The spin of six strongly repelling electrons on an eight-dot piece of the triangular lattice

The dots, with one orbital each, lie on a triangular grid:

 1   2   3
   4       5
 6   7   8

The 10 nearest-neighbour bonds are 1–2–3, 6–7–8, 1–4, 2–4, 3–5, 4–6, 4–7 and 5–8. The Hamiltonian is H = −t Σ hᵢⱼ + U Σ nᵢ↑nᵢ↓, where hᵢⱼ = Σσ (c†ᵢσ cⱼσ + h.c.) hops along a bond. Here t = −1, so energies are in units of |t|.

This finite Hubbard model holds six electrons, and E(S) is its lowest energy with total spin S. Which spin does the ground state have at large U, and from which U on can that be proved?

Each U that suffices for the proof is rounded up, as are bounds marked ≤. Ratios come from the printed numbers.

The one-electron levels are −2, −1.414214 (twice), −0.732051, 0, 1.414214 (twice) and 2.732051. The fully polarized state fills the lowest six, for an energy of −4.1463 at any U. Let T be the hopping, P project on states with no doubly occupied dot, and Q = 1 − P. At U = ∞ only PTP is left.

S | multiplets in P | in Q | lowest of T | lowest of PTP
0 | 140 | 1036 | −9.6569 | −4.47457
1 | 252 | 1260 | −8.9747 | −4.49802
2 | 140 | 280 | −7.5605 | −4.50710
3 | 28 | 0 | −4.1463 | −4.14626

The quintet wins at U = ∞, and since that state feels no repulsion, its energy E* ≈ −4.50710 is an upper bound at every U. For another spin, let γ be the height of PTP above E*, and κ the depth of T below E*, so that Q(H − E*)Q ≥ U − κ. With B = QTP, the Schur complement shows that this spin lies above E* once U > κ + ‖B(PTP − E*)⁻¹B†‖, and more crudely once U > κ + ‖B‖²/γ. For S = 1 the crude value is about 4.4676 + 19.69/0.00908. Keeping all of QHQ gives the exact U at which the spin passes E*. Each value is rounded up and verified (3.5 s in all), and covers every larger U. S = 3 has no states in Q, and stays above E*.

S | κ | γ | ‖B‖² | U that suffices: crude | with the resolvent | with all of QHQ
0 | 5.1498 | 0.03253 | 24.06 | 745 | 168 | 161
1 | 4.4676 | 0.00908 | 19.69 | 2173 | 462 | 457

So the ground state is a quintet for every U ≥ 457. The crude test asks for 4.8 times that, and the resolvent for 1.01 times. The quintet's own energy is lower at finite U, and an upper bound found at one U holds for all smaller U. Using it in place of E* extends the proof a step at a time.

from U | E(2) ≤ | first other spin to reach it | proved down to U
457 | −4.5224 | 1 | 174
174 | −4.5474 | 1 | 90.1
90.1 | −4.5852 | 1 | 58.8
58.8 | −4.6271 | 1 | 45.5
45.5 | −4.6625 | 1 | 38.6
38.6 | −4.6905 | 1 | 34.6
34.6 | −4.7119 | 1 | 32
32 | −4.7286 | 1 | 30.3

Together these prove S = 2 for all U ≥ 30.3, where we stop. Uncertified values of E(S) − E*, for the spins that depend on U, are:

U | S = 0 | S = 1 | S = 2
10 | −0.896 | −0.830 | −0.692
20 | −0.357 | −0.380 | −0.354
50 | −0.080 | −0.102 | −0.141
100 | −0.021 | −0.035 | −0.070
200 | 0.006 | −0.012 | −0.035
500 | 0.022 | 0.001 | −0.014
1000 | 0.027 | 0.005 | −0.007

Other electron numbers N < 8 go the same way. Near ties at U = ∞ are left undecided.

N | E* | other S | κ | γ | ‖B‖² | U with the resolvent | with all of QHQ
2 | −3.5399 (S = 0) | 1 | −0.1257 | 0.1257 | 0.00 | 0 | 0
3 | −4.8284 (S = 3/2) | 1/2 | 0.5858 | 0.0642 | 12.45 | 20.3 | 16.4
4 | −5.6104 (S = 1) | 0 | 1.2180 | 0.1913 | 19.20 | 12.2 | 8.06
4 | the same | 2 | −0.0499 | 0.0499 | 0.00 | 0 | 0
5 | −5.5605 (S = 5/2) | 1/2 | 2.6821 | 0.1551 | 19.54 | 38.4 | 33.8
5 | the same | 3/2 | 2.0000 | 0.0870 | 12.77 | 30.4 | 26.3
7 | −2.732 (S = 3/2 or 7/2, within 0.01) | – | – | – | – | – | –